Quantum bond vibrations in the anion of pyracylene, C₁₄H₈⁻

In a Su–Schrieffer–Heeger model without Coulomb terms, 15 π electrons in all, each of spin ½, move on 14 carbon atoms, bonded along 1–2–3–4–5–6–7–8–9–10–11–12–13–14–6, 1–12, 3–13, 9–14. The one-electron matrix h has −t on each of the 17 bonds, and each t is the coordinate of its own untruncated oscillator, with the potential (t − 1)²/κ and the quantum ω. In units of an unstrained bond's hopping, κ = 0.5 and ω = 0.1. Enclose the ground energy E, counted from the free oscillators' zero-point energy.

Bounds are rounded outwards (lower ones down, upper ones up), and both terms of a bond's energy are rounded so as to lower it. The tables' gaps come from the printed numbers.

At t = 1, det(x + h) = x(x − 1)³(x + 1)²(x − 2)(x + 2)(x² + 2x − 1)(x² − 3)(x² − x − 4). The occupied Hückel levels are −2.562, −2.000, −1.732, −1.000, −1.000, −1.000, −0.414, 0, the last singly, which give −19.416. A Lewis structure that doubles 1–2, 3–13, 4–5, 6–14, 7–8, 9–10, at t = 1.5, gives E ≤ −6·2.5 = −15.

At any geometry the electrons' energy is at least −tr|X| + μ, with X = h − μ, and tr|X| ≤ tr(A + XA⁻¹X)/2 for every matrix A > 0. That is quadratic in the t's, so H lies above a set of softened harmonic oscillators. For μ = 0 and a diagonal A, each atom adds −A/2. A bond gains −ct², with c the mean of 1/A on its two atoms, and its ground energy is −c/(1 − κc) + (ω/2)(√(1 − κc) − 1).
A = 2.1, as in McClelland's bound, gives E ≥ −14·1.05 − 17(0.625 + 0.0064) = −25.4338. Better, take A = 1.9 on the eight atoms with two bonds and 2.3 on the six atoms with three bonds:
four bonds of type 2–2: c = 10/19, 1 − κc = 14/19, energy −0.7143 − 0.0071
eight bonds of type 2–3: c = 210/437, 1 − κc = 332/437, energy −0.6326 − 0.0065
five bonds of type 3–3: c = 10/23, 1 − κc = 18/23, energy −0.5556 − 0.0058
So E ≥ −(8·1.9 + 6·2.3)/2 − 4·0.7214 − 8·0.6391 − 5·0.5614 = −25.3054.

From above, relaxing the bonds to t = 1 + κp, with p the bond order, moves the levels to −3.26, −2.56, −2.25, −1.37, −1.31, −1.22, −0.60, 0.04, at an elastic cost of 2.853. From the unrounded levels, that determinant gives E ≤ −22.261, and mixing in states with one phonon and one electron–hole pair gives E ≤ −22.306 (30 ms). The tables give upper minus lower bound relative to the upper bound's gain over Hückel, here 2.890. The choice A = |X|, with μ at the Fermi level, makes the inequality exact at one geometry, but here μ lies on the half-filled level, so |X| is singular. The first two rows are worked above, and the last bound is a separate certificate with a full matrix A.
A | E ≥ | gap
a number | −25.4338 | 108%
by number of bonds | −25.3054 | 104%
optimized (10 ms) | −22.595 | 10%

The optimized A leaves frequencies of 0.54 to 0.88 times ω. Against the determinant it loses 0.334, 33% of that in the potential's minimum and 67% in zero-point energy, while the phonon admixture gains 0.045. Uncertified:
bonds | relaxed t | mean t in the lower bound
1–2, 7–8 | 1.38 | 1.38
1–12, 2–3, 6–7, 8–9 | 1.23 | 1.24
3–4, 5–6, 9–10, 11–12 | 1.28 | 1.28
3–13, 6–14, 9–14, 12–13, 13–14 | 1.26 | 1.26
4–5, 10–11 | 1.35 | 1.35

one change | range of relaxed t | E ≥, optimized A | E ≤ | gap
ω = 0.03 | as above | −22.420 | −22.275 | 5.1%
ω = 0.3 | as above | −22.989 | −22.383 | 20%
ω = 0.5 | as above | −23.334 | −22.447 | 29%
ω = 1 | as above | −24.107 | −22.575 | 48%
κ = 0.1 | 1.05 to 1.08 | −20.095 | −19.994 | 17%
κ = 0.2 | 1.10 to 1.15 | −20.729 | −20.572 | 14%
κ = 0.3 | 1.14 to 1.23 | −21.355 | −21.151 | 12%
κ = 1.2 | 1.53 to 1.95 | −26.902 | −26.348 | 8.0%
κ = 1.5 | 1.65 to 2.21 | −28.754 | −28.082 | 7.8%